Ground state of 14 particles with the inverse-cube repulsion 1/r³ on a prolate spheroid

14 identical classical particles lie on the spheroid ρ² + (z/1.5)² = 1 (ρ is the distance from the z axis). Each of the 91 pairs adds v = 1/r³, with r the straight-line distance. Enclose the lowest energy E₀ over all configurations.

Bounds are rounded outwards (lower ones down, upper ones up). Gaps come from the printed bounds.

The tangent in r² at r = 2.2 gives v ≥ 0.23478 − 0.029106r² (rounded outwards). All points lie in a ball of squared radius 2.25, so Σ_pairs r² ≤ 441, and E₀ ≥ 8.5. A regular 14-gon at ρ = 1 has the distances 0.445, 0.868, 1.247, 1.564, 1.802, 1.95, 2. Unrounded, they give v = 11.34, 1.530, 0.5157, 0.2616, 0.1709, 0.1349, 0.1250, so E₀ ≤ 197.

The best of 600 numerical descents (point group D4h), with its particles grouped by place on the meridian, and with distances and energies from the unrounded positions:
particles | ρ | z | azimuths φ (°) | nearest r | Σv within
1 | 0 | 1.5 | – | 1.056 | 0
4 | 0.827 | 0.844 | 0 90 180 270 | 1.056 | 2.944
4 | 1 | 0 | 45 135 225 315 | 1.107 | 1.664
4 | 0.827 | −0.844 | 0 90 180 270 | 1.056 | 2.944
1 | 0 | −1.5 | – | 1.056 | 0
Pairs between rows add 3.399 (1 with 2), 0.683 (1 with 3), 0.261 (1 with 4), 0.037 (1 with 5), 7.082 (2 with 3), 2.061 (2 with 4), 0.261 (2 with 5), 7.082 (3 with 4), 0.683 (3 with 5), 3.399 (4 with 5). The total, verified and rounded up, gives E₀ ≤ 32.50.

Let K(x, x′) = Σ_m K_m(s, s′) cos m(φ − φ′), s being the place on the meridian. If each K_m is a positive semidefinite form in a few functions of s, then Σ_ij K, with i = j included, is a sum of squares. Subtracting it and sharing the one-body terms among the pairs gives E₀ ≥ 91 min [v − 2K(x, x′) + W(x) + W(x′)] with W = −K(x, x)/13. With functions adapted to the trial configuration above, a semidefinite program picks K at sampled positions, and the minimum is then bounded rigorously on small cells that cover all positions. Its dual, the relaxed optimum, is a pair distribution that no configuration need have. The table gives its (uncertified) particle count and mean z in zones cut midway between the rows above. Gaps are relative to 14a|v′(a)| = 35.3, with a = 1.06 the median nearest distance.
functions for m = 0, 1, … | relaxed optimum | lower bound | gap | seconds
4 2 1 | 2.68 at 1.49, 0.78 at 0.62, 7.3 at −0.01, 0.56 at −0.71, 2.68 at −1.49 | 22.3 | 29% | 5.7
6 3 2 1 | 1.58 at 1.33, 2.02 at 1.06, 6.82 at ≈0, 1.79 at −1.06, 1.79 at −1.32 | 28.23 | 12% | 5.9
8 5 4 3 2 | 0.94 at 1.45, 4.33 at 0.79, 3.81 at −0.04, 3.98 at −0.82, 0.94 at −1.45 | 32.05 | 1.3% | 6.9
10 8 7 6 4 3 2 | 0.8 at 1.45, 4.42 at 0.82, 3.53 at ≈0, 4.35 at −0.81, 0.9 at −1.43 | 32.24 | 0.74% | 6.5
13 11 10 9 8 7 5 4 3 1 | 1.03 at 1.41, 3.92 at 0.83, 4.15 at ≈0, 3.87 at −0.83, 1.03 at −1.41 | 32.30 | 0.57% | 14

A harmonic costs nothing on a thin ring where its own sum vanishes. On the trial's first row of 4, the unrounded angles give Σ_ij cos m(φ − φ′) = 0, 0, 0, 16, 0, 0, 0, 16, 0 for m = 1 to 9. Of the best kernel's gap of 0.20 (with shares from unrounded values), 43% is the trial's Σ_ij K, led by m = 4 (20%), m = 0 (13%) and m = 8 (10%). Passing from sampled positions to whole cells loses 15%, and the rest is pairs above the minimum.

The number n of particles with |z| < 1.5 cos(5π/32) ≈ 1.323 is 12 in the trial and 12.17 in the best kernel's relaxed optimum. Adding up the table's zones by their means would give 11.94, but the cut runs through a zone. Once n is fixed, pairs with two, one or no particles there can have separate minima. For n = 12 a new kernel gives 66 × 0.35501 + 24 × 0.35504 + 1 × 0.35534 ≥ 32.30. One more kernel is made for n = 0 to 11 together and one for n = 13 to 14 together (41 s in all), and each n takes the best bound from any kernel, the earlier ones included:
n | E, at least
0 to 7 | 32.51
8 | 32.45
9 | 32.40
10 | 32.35
11 to 12 | 32.30
13 to 14 | 32.31
Bounds above 32.50 rule out all but n = 8 to 14 for a ground state. In all, 32.30 ≤ E₀ ≤ 32.50, a gap of 0.57% against the tangent's 68%.